The anatomy of a DQG certificate for stibine (SbH₃), (8e, 7o)

The model geometry is C3v, with these bond lengths in Å: each Sb–H 1.72. Angle: H1–Sb–H2 91°. H is the Coulomb Hamiltonian of 8 electrons in the 7 natural orbitals of a ¹A′ CASSCF/def2-SVP (core potential on Sb) solution, with 9 inner orbitals (6 a′, 3 a″) kept full. This finite model is defined by its integrals in double precision, and its lower bounds say nothing about the continuum.

Orbitals (Cs labels; main atomic weights):
1 (a′): on Sb; Sb 5s 80%, H 1s 11%
2 (a′): σ(Sb–H); Sb 5p 62%, H 1s 37%
3 (a′): σ(Sb–H1); Sb 5p 43%, H1 1s 38%
4 (a″): σ(Sb–H2, Sb–H3); H2/H3 1s 56%, Sb 5p 43%
5 (a′): σ*(Sb–H1); Sb 5p 55%, H1 1s 29%
6 (a″): σ*(Sb–H2, Sb–H3); Sb 5p 55%, H2/H3 1s 43%
7 (a′): σ*(Sb–H); H 1s 49%, Sb 5p 30%

The determinant Φ with occupations |2222000⟩ lies at −240.9672 hartree. E is H's lowest singlet eigenvalue, in millihartree (mEh) from there, and −E will be called the correlation energy. Which spin and symmetry blocks of the D, Q and G conditions carry the lower bound, and which squares hold its slack?

Energy bounds are rounded outwards (lower ones down, upper ones up). The gaps and percentages that follow come from the printed numbers, except the channels' shares in Φ and Ψ, which are rounded to add up to 100%.

⟨H⟩ is linear in the one- and two-electron density matrices (the moments), so its minimum under conditions that every state obeys is a lower bound, here certified in interval arithmetic. The minimizing moments are called the optimum. With annihilators a, occupations n = a†a and their total N, ⟨B†B⟩ ≥ 0 for any linear combination B of monomials aa (D), a†a† (Q) or a†a (G). For aaa (T1) or a†aa (T2), the three-electron terms cancel in ⟨B†B + BB†⟩ ≥ 0. T2′ is ⟨B†B + CC†⟩ ≥ 0, where C is of type a†aa and B adds single annihilators to it. The moments are spin-invariant, and obey the sum rules ⟨X(N − 8)⟩ = ⟨XS_z⟩ = 0 for X = 1 or a†a. So the 8 electrons form 10 singlet and 18 triplet pairs, and the 6 holes 6 and 9. The singlet operators are P(p,q) = (a_p↑a_q↓ + a_q↑a_p↓)/√2, P(p,p) = a_p↑a_p↓ and C(p,q) = (a†_p↑a_q↑ + a†_p↓a_q↓)/√2, and the triplets are represented by R(p,q) = a_p↑a_q↑ and M(p,q) = a†_p↑a_q↓. Each condition thus splits into a singlet and a triplet channel, which are matrices with a row for each operator.

Full CI (260 ¹A′ functions) gives a state Ψ with the leading weights |2222000⟩ 0.947, |2202200⟩ 0.0068, |2220020⟩ 0.0068, |2112101⟩ 0.0060, |2121011⟩ 0.0060, |2211110⟩ 0.0035 and occupations 1.995, 1.972, 1.962, 1.962, 0.039, 0.039, 0.030. Ψ proves E ≤ −55.1686 and is numerically exact, so a lower bound's gap to that is its own slack. DQG gives E ≥ −59.77 in 0.1 s, a gap of 4.6014 mEh, or 8.3% of the correlation energy.

The multipliers found write H − L = Σ w B†B, with L the bound and w ≥ 0 in mEh, up to the sum rules and the spin average. So in Φ the squares add up to −L = 59.77 mEh. These are the largest, with the leading terms of each normalized B (all such details are uncertified).
block | terms of B that annihilate Φ | its other terms | w | ⟨B†B⟩ in Φ | product
G triplet A′ | 0.54 M(2,7) − 0.52 M(3,5) − 0.52 M(4,6) + … | 0.10 M(5,3) + 0.10 M(6,4) − 0.08 M(7,2) + 0.02 M(7,1) | 550 | 0.024 | 13.2
G triplet A′ | 0.52 M(3,7) − 0.51 M(2,5) + 0.38 M(3,5) + … | −0.07 M(7,3) + 0.05 M(5,2) − 0.04 M(5,3) + 0.04 M(6,4) | 569 | 0.011 | 6.26
G triplet A″ | 0.52 M(4,7) − 0.51 M(2,6) − 0.38 M(3,6) + … | −0.07 M(7,4) + 0.05 M(6,2) + 0.04 M(5,4) + 0.04 M(6,3) | 569 | 0.011 | 6.26
D singlet A′ | 0.73 P(7,7) + 0.47 P(5,5) + 0.47 P(6,6) + … | 0.09 P(3,3) + 0.09 P(4,4) + 0.07 P(2,2) + 0.04 P(1,1) | 222 | 0.024 | 5.33
That is 52% of the sum.

In Ψ they add up to the gap, and the bound would be exact if every B annihilated Ψ. These are the largest there.
block | terms of B that annihilate Φ | its other terms | w | ⟨B†B⟩ in Ψ | product
G singlet A′ | 0.54 C(5,7) − 0.54 C(1,3) − 0.30 C(3,7) + … | 0.19 C(3,3) − 0.19 C(4,4) − 0.04 C(7,3) + … | 171 | 0.0030 | 0.513
G singlet A″ | 0.54 C(6,7) − 0.54 C(1,4) − 0.30 C(4,7) + … | −0.04 C(7,4) + 0.03 C(6,2) + 0.02 C(5,4) + 0.02 C(6,3) + … | 171 | 0.0030 | 0.513
G singlet A′ | 0.38 C(3,7) + 0.38 C(5,7) − 0.29 C(1,5) + … | 0.23 C(3,3) − 0.23 C(4,4) − 0.05 C(5,2) + 0.04 C(7,3) + 0.04 C(5,3) + … | 390 | 0.00065 | 0.254
G singlet A″ | 0.38 C(4,7) + 0.38 C(6,7) − 0.29 C(1,6) + … | −0.05 C(6,2) + 0.04 C(7,4) − 0.04 C(5,4) − 0.04 C(6,3) − 0.02 C(6,1) | 390 | 0.00065 | 0.254
That is 33% of the sum.

Each channel's share of those two sums, over all its squares before rounding, and the bound without it:
channel | rows | in Φ | in Ψ | E ≥ without it | factor on the gap
D singlet | 28 | 16% | 6% | −61.23 | ×1.32
D triplet | 21 | < 1% | < 1% | −59.77 | ×1.00
Q singlet | 28 | 19% | 20% | −67.24 | ×2.62
Q triplet | 21 | < 1% | 9% | −60.16 | ×1.08
G singlet | 49 | 20% | 46% | −64.90 | ×2.11
G triplet | 49 | 45% | 19% | −67.49 | ×2.68

Without the G triplet, the optimum violates G, for example on orbitals 3 [σ(Sb–H1)], 4 [σ(Sb–H2, Sb–H3)], 5 [σ*(Sb–H1)] and 6 [σ*(Sb–H2, Sb–H3)]. Take B₁ = a†₅↑a₃↓, B₂ = a†₄↑a₆↓ and B₃ = a†₃↑a₅↓.
rounded mean of | Ψ | optimum
B₁†B₁ = n₃↓(1−n₅↑) = n₃↓ − n₃↓n₅↑ | 0.973 | 0.974
B₂†B₂ = (1−n₄↑)n₆↓ = n₆↓ − n₄↑n₆↓ | 0.011 | 0.016
B₃†B₃ = (1−n₃↑)n₅↓ = n₅↓ − n₃↑n₅↓ | 0.011 | 0.016
B₁†B₂ = a†₃↓a₅↑a†₄↑a₆↓ = a†₃↓a†₄↑a₆↓a₅↑ | 0.031 | 0.074
B₁†B₃ = a†₃↓a₅↑a†₃↑a₅↓ = −a†₃↑a†₃↓a₅↓a₅↑ | 0.083 | 0.128
B₂†B₃ = a†₆↓a₄↑a†₃↑a₅↓ = −a†₃↑a†₆↓a₅↓a₄↑ | 0.006 | 0.000
For B = B₁ − 3B₂ − 5B₃, the last column gives ⟨B†B⟩ = 0.974 + 9×0.016 + 25×0.016 − 6×0.074 − 10×0.128 + 30×0.000 = −0.206, against 0.511 in Ψ.

Without the Q singlet, the optimum violates Q, for example on orbitals 1 [on Sb], 3 [σ(Sb–H1)] and 5 [σ*(Sb–H1)]. Take B₁ = a†₅↑a†₅↓, B₂ = a†₃↑a†₃↓ and B₃ = a†₁↑a†₁↓.
rounded mean of | Ψ | optimum
B₁†B₁ = (1−n₅↑)(1−n₅↓) = 1 − n₅↑ − n₅↓ + n₅↑n₅↓ | 0.973 | 0.970
B₂†B₂ = (1−n₃↑)(1−n₃↓) = 1 − n₃↑ − n₃↓ + n₃↑n₃↓ | 0.011 | 0.010
B₃†B₃ = (1−n₁↑)(1−n₁↓) = 1 − n₁↑ − n₁↓ + n₁↑n₁↓ | 0.001 | 0.002
B₁†B₂ = a₅↓a₅↑a†₃↑a†₃↓ = a†₃↑a†₃↓a₅↓a₅↑ | −0.083 | −0.102
B₁†B₃ = a₅↓a₅↑a†₁↑a†₁↓ = a†₁↑a†₁↓a₅↓a₅↑ | −0.026 | −0.076
B₂†B₃ = a₃↓a₃↑a†₁↑a†₁↓ = a†₁↑a†₁↓a₃↓a₃↑ | 0.003 | −0.005
For B = B₁ + 4B₂ + 4B₃, the last column gives ⟨B†B⟩ = 0.970 + 16×0.010 + 16×0.002 − 8×0.102 − 8×0.076 − 32×0.005 = −0.422, against 0.389 in Ψ.

Without the G singlet, the optimum violates G, for example on orbitals 3 [σ(Sb–H1)], 4 [σ(Sb–H2, Sb–H3)], 5 [σ*(Sb–H1)] and 6 [σ*(Sb–H2, Sb–H3)]. Take B₁ = a†₅↓a₃↓, B₂ = a†₆↓a₄↓ and B₃ = a†₃↑a₅↑.
rounded mean of | Ψ | optimum
B₁†B₁ = n₃↓(1−n₅↓) = n₃↓ − n₃↓n₅↓ | 0.972 | 0.973
B₂†B₂ = n₄↓(1−n₆↓) = n₄↓ − n₄↓n₆↓ | 0.972 | 0.973
B₃†B₃ = (1−n₃↑)n₅↑ = n₅↑ − n₃↑n₅↑ | 0.011 | 0.019
B₁†B₂ = a†₃↓a₅↓a†₆↓a₄↓ = −a†₃↓a†₆↓a₅↓a₄↓ | 0.005 | 0.002
B₁†B₃ = a†₃↓a₅↓a†₃↑a₅↑ = a†₃↑a†₃↓a₅↓a₅↑ | −0.083 | −0.109
B₂†B₃ = a†₄↓a₆↓a†₃↑a₅↑ = a†₃↑a†₄↓a₆↓a₅↑ | −0.027 | −0.104
For B = B₁ + B₂ + 8B₃, the last column gives ⟨B†B⟩ = 0.973 + 0.973 + 64×0.019 + 2×0.002 − 16×0.109 − 16×0.104 = −0.242, against 0.898 in Ψ.

Without the D singlet, the optimum violates D, for example on orbitals 4 [σ(Sb–H2, Sb–H3)], 5 [σ*(Sb–H1)] and 6 [σ*(Sb–H2, Sb–H3)]. Take B₁ = a₄↓a₄↑, B₂ = a₅↓a₅↑ and B₃ = a₆↓a₆↑.
rounded mean of | Ψ | optimum
B₁†B₁ = n₄↑n₄↓ | 0.9732 | 0.9749
B₂†B₂ = n₅↑n₅↓ | 0.0116 | 0.0099
B₃†B₃ = n₆↑n₆↓ | 0.0116 | 0.0099
B₁†B₂ = a†₄↑a†₄↓a₅↓a₅↑ | −0.0239 | −0.0149
B₁†B₃ = a†₄↑a†₄↓a₆↓a₆↑ | −0.0828 | −0.0943
B₂†B₃ = a†₅↑a†₅↓a₆↓a₆↑ | 0.0050 | −0.0098
For B = B₁ + 4B₂ + 6B₃, the last column gives ⟨B†B⟩ = 0.9749 + 16×0.0099 + 36×0.0099 − 8×0.0149 − 12×0.0943 − 48×0.0098 = −0.2315, against 0.6316 in Ψ.

Without the Q triplet, the optimum violates Q, for example on orbitals 1 [on Sb], 3 [σ(Sb–H1)], 5 [σ*(Sb–H1)] and 7 [σ*(Sb–H)]. Take B₁ = a†₃↑a†₇↑ and B₂ = a†₁↑a†₅↑.
rounded mean of | Ψ | optimum
B₁†B₁ = (1−n₃↑)(1−n₇↑) = 1 − n₃↑ − n₇↑ + n₃↑n₇↑ | 0.0136 | 0.0118
B₂†B₂ = (1−n₁↑)(1−n₅↑) = 1 − n₁↑ − n₅↑ + n₁↑n₅↑ | 0.0013 | 0.0004
B₁†B₂ = a₇↑a₃↑a†₁↑a†₅↑ = a†₁↑a†₅↑a₇↑a₃↑ | −0.0014 | −0.0031
In the last column the cross term's size exceeds the Cauchy–Schwarz limit √(0.0118×0.0004) = 0.0022. For B = B₁ + 3B₂, ⟨B†B⟩ = 0.0118 + 9×0.0004 − 6×0.0031 = −0.0032, against 0.0169 in Ψ.

Dropping a single symmetry block of G gives these lower bounds, and factors on the gap.
symmetry | rows | singlet | triplet
A′ | 29 | −64.08 (×1.94) | −66.69 (×2.50)
A″ | 20 | −61.43 (×1.36) | −61.34 (×1.34)

Adding three-index channels to DQG, one at a time:
added | rows | E ≥ | gap closed | seconds
T1 doublet | 112 | −56.611 | 69% | 0.2
T1 quartet | 35 | −58.93 | 18% | 0.1
T2′ doublet | 350 | −55.1995 | 99.3% | 1.2
T2′ quartet | 147 | −56.359 | 74% | 0.2
all four | 644 | −55.1992 | 99.3% | 1.5